The shared triton in the enol of 2-ethynylmalonaldehyde

In the enol of 2-ethynylmalonaldehyde (SMILES C#C/C(C=O)=C/O), let x be the part of the nuclei's displacement that changes sign when the triton moves from one O to the other, and y the accompanying part that does not, in mass-weighted units of 0.549 and 0.496 √u Å. In cm⁻¹, on the whole plane,

H = −55.9 ∂²/∂x² − 68.5 ∂²/∂y² + V(x) + 2030(y − x²)², V = −1930.5x² + 1044.1x⁴.

The surface was fitted to MP2/def2-TZVP energies near the valley, for |x| ≤ 1 (rms error 40 cm⁻¹); the rounded numbers define H. With other modes frozen and an approximate barrier, its splittings can be far from the molecule's. Bound the lowest levels that are even and odd in x, E₀ and E₁, and δ = E₁ − E₀. All claims are about this model, not about experiment.

Bounds, including intermediate ones, derived ones and any figure marked "at least", are rounded outwards (lower ones down, upper ones up). Percentages and values of δ come from the printed numbers.

The valley y = x² has minima of −892.4 at x = ±0.961. At each x, the motion in y is an oscillator with ground energy √(68.5·2030) ≥ 372.900. Replacing it by that number lowers H (Brattsev and Epstein's form of the Born–Oppenheimer bound). The remaining −55.9 d²/dx² + V has certified levels above −477.905 and −451.407, so E₀ and E₁ are at least −105.005 and −78.507.

The same oscillator state, f(x)exp(−a(y − x²)²/2) with a = √(2030/68.5), gives Born and Huang's upper bounds. Its dependence on x adds 2·55.9·ax² ≤ 608.7x² to V, and the levels are at most 233.702 and 347.993. Holding the Gaussian at y = 0.6 instead turns V into 730.8 − 4366.5x² + 3074.1x⁴, and gives 195.010 and 215.333.

For a convergent lower bound, set aside 0.2 of the spring as a fixed oscillator:

2030(y − x²)² = 406(y − 0.6)² + 1624S² − (406/0.8)(x² − 0.6)², S = y − 0.6 − (x² − 0.6)/0.8.

V plus the negative term is about −15255.79 + 4366.46x² + 536.6(x² − 5.3)². So H is two oscillators, with quanta 988.10 and 333.53, plus squares. Bazley and Fox's S² ≥ SPS, with P the projector on products of N states in x, of one parity, and L in y, and the like for the other square, leaves a finite matrix. The upper ends are Ritz values in (N + 1) × (L + 1) states. Past 8 × 6, each row is the tightest on E₀ of three sizes tried.

N × L | E₀ | E₁ | δ | time
3 × 2 | [−8456, 127] | [−7371, 150] | [−7498, 8606] | 20 ms
4 × 3 | [−6264, 84] | [−5138, 119] | [−5222, 6383] | 30 ms
6 × 4 | [−1680, 75] | [−542, 111] | [−617, 1791] | 30 ms
8 × 6 | [70.4, 71.8] | [106.3, 107.9] | [34.5, 37.5] | 50 ms
11 × 8 | [71.44, 71.56] | [107.43, 107.57] | [35.87, 36.13] | 70 ms
11 × 14 | [71.53209, 71.53274] | [107.53906, 107.53951] | [36.0063, 36.0075] | 200 ms

This passes the adiabatic lower bound at 8 × 6. Relative to the zero-point energy 964, that bound is off by 18%, Born and Huang's by 17% and the fixed Gaussian's by 13%. For this model of the enol of 2-ethynylmalonaldehyde with a triton, the best bounds above give 36.0063 ≤ δ ≤ 36.0075. Differences of one-sided bounds are not bounds: the valley alone gives δ ≈ 26.498 (too low), Born and Huang's state gives δ ≈ 114.291 (too high) and the fixed Gaussian gives δ ≈ 20.323 (too low). E₀ lies below the saddle's energy plus the zero-point energy in y, by at least 300.

Gaps and ratios use the printed bounds unless stated. Intermediate decimals and uncertified values are each rounded from full precision.